The fourth electron miniband of a nonpolar GaN/AlGaN superlattice with seven layers in 6.6 nm

At zero in-plane momentum, an electron's envelope u(z) has H = −(d/dz) p (d/dz) + V, with p = (38.1/m) meV nm² for a relative mass m. These model layers repeat without end:

layer | material | d (nm) | V (meV) | m
1 | Al0.5Ga0.5N | 0.5 | 850 | 0.26
2 | GaN | 1 | 0 | 0.2
3 | Al0.5Ga0.5N | 0.8 | 850 | 0.26
4 | GaN | 1 | 0 | 0.2
5 | Al0.5Ga0.5N | 0.8 | 850 | 0.26
6 | GaN | 1.5 | 0 | 0.2
7 | Al0.1Ga0.9N | 1 | 160 | 0.21

Enclose miniband 4 for all Bloch vectors, in meV.

All bounds are rounded outwards (lower ones down, upper ones up). Widths, gaps and percentages come from the printed bounds.

A free (Neumann) cut lets u jump, so it can only lower the levels. A hard (Dirichlet) one forces u = 0, and can only raise them. Neither leaves any dependence on the Bloch vector. Cutting all seven interfaces leaves boxes with levels V + p(jπ/d)², from j = 0 if free and j = 1 if hard. Here p ≈ 146.538, 190.50, 146.538, 190.50, 146.538, 190.50, 181.43 and pπ²/d² ≈ 5785.1, 1880.2, 2259.8, 1880.2, 2259.8, 835.63, 1790.6. Rounded outwards, the free levels start 0, 0, 0, 160, 835 and the hard ones 836, 1881, 1881, 1951, 3110.

Cutting through the middles of layers 1, 3 and 5 leaves three wells.

between layers | lowest free levels ≥ | lowest hard levels ≤
1 and 3 | 279.1, 1249.0 | 665.1, 2716.6
3 and 5 | 311.5, 1193.5 | 585.3, 2382.7
5 and 1 | 158.2, 520.1, 1090.6 | 225.6, 815.5, 1711.5

Sorted, these put miniband 4 in [520.1, 815.5] and miniband 5 above 1090.6, which proves a gap between them.

Each level is certified by a count. A layer's solution with end values u and w gives ⟨H − E⟩ = a(u² + w²) − 2buw, where q = √(|E − V|/p), a = pq cot qd and b = pq/sin qd (hyperbolic if E < V). Adding these forms gives an exact Schur complement, a cyclic matrix in which neighbouring interfaces couple by −b (the last by +b if u is antiperiodic). So the levels below E number Σ ⌊qd/π⌋, over layers with E > V, plus that matrix's negative pivots (Wittrick–Williams).

By Floquet theory the bottom of miniband 4 is the fourth antiperiodic level. At E = 682.4, with p and q unrounded in the later columns:

layer | E − V | q | qd | a | b
1 | −167.6 | 1.0695 | 0.535 | 320.492 | 279.563
2 | 682.4 | 1.8927 | 1.893 | −120.228 | 380.068
3 | −167.6 | 1.0695 | 0.856 | 225.827 | 162.598
4 | 682.4 | 1.8927 | 1.893 | −120.228 | 380.068
5 | −167.6 | 1.0695 | 0.856 | 225.827 | 162.598
6 | 682.4 | 1.8927 | 2.839 | −1154.893 | 1209.866
7 | 522.4 | 1.6969 | 1.697 | −39.020 | 310.324

From the interface before layer 1, the diagonal is 281.472, 200.264, 105.599, 105.599, 105.599, −929.066, −1193.913 and the corner entry 310.324. These rounded entries have pivots 281, −77.4, 1972, 92.2, −1461, −911, 0.25, of the same signs as the exact ones, so the count is 0 + 3 = 3 and the bottom is above 682.4.

The top of miniband 4 is the fourth periodic level. At E = 738.6:

layer | E − V | q | qd | a | b
1 | −111.4 | 0.8719 | 0.436 | 311.413 | 283.995
2 | 738.6 | 1.9691 | 1.969 | −157.821 | 406.953
3 | −111.4 | 0.8719 | 0.698 | 211.959 | 169.122
4 | 738.6 | 1.9691 | 1.969 | −157.821 | 406.953
5 | −111.4 | 0.8719 | 0.698 | 211.959 | 169.122
6 | 738.6 | 1.9691 | 2.954 | −1971.515 | 2006.882
7 | 578.6 | 1.7858 | 1.786 | −70.759 | 331.635

From the interface before layer 1, the diagonal is 240.654, 153.592, 54.138, 54.138, 54.138, −1759.556, −2042.274 and the corner entry −331.635. These rounded entries have pivots 241, −182, 966, 24.5, −6695, −1755, −0.27, of the same signs as the exact ones, so the count is 0 + 4 = 4 and the top is below 738.6.

Bisecting on the same count gives the levels for each choice of cut:

cut at | bottom ≥ | top ≤ | excess over the last row's width | time
every interface | 160 | 1951 | 3093% | –
every barrier | 520.1 | 815.5 | 427% | 0.5 s
middle of layer 1 only | 584 | 760 | 214% | 0.1 s on average
middle of layer 2 only | 522 | 1157 | 1032% | –
middle of layer 3 only | 679.4 | 740.9 | 9.6% | –
middle of layer 4 only | 507 | 1157 | 1059% | –
middle of layer 5 only | 645 | 757 | 99.6% | –
middle of layer 6 only | 501 | 1033 | 848% | –
middle of layer 7 only | 680 | 1098 | 645% | –
no cut | 682.45 | 738.55 | – | 0.1 s

The free cut in layer 1 loses about 98 at the bottom. Adding γu² just after it and subtracting γu² just before it changes nothing in the uncut crystal, but makes the bound 664.17 at γ = −310, 682.45 at γ = −620 and 650.47 at γ = −1200 meV nm. These γ are chosen from the uncut crystal's edge state, as about half, once and twice its p(du/dz)/u ≈ −620 there.

With no cut, the bottom is also at most 682.46 and the top at least 738.54, so the width lies in [56.08, 56.10]. Miniband 3 ends in [497.19, 497.20], so the gap below lies in [185.25, 185.27]. Miniband 5 starts in [1157.16, 1157.17], so the gap above lies in [418.61, 418.63].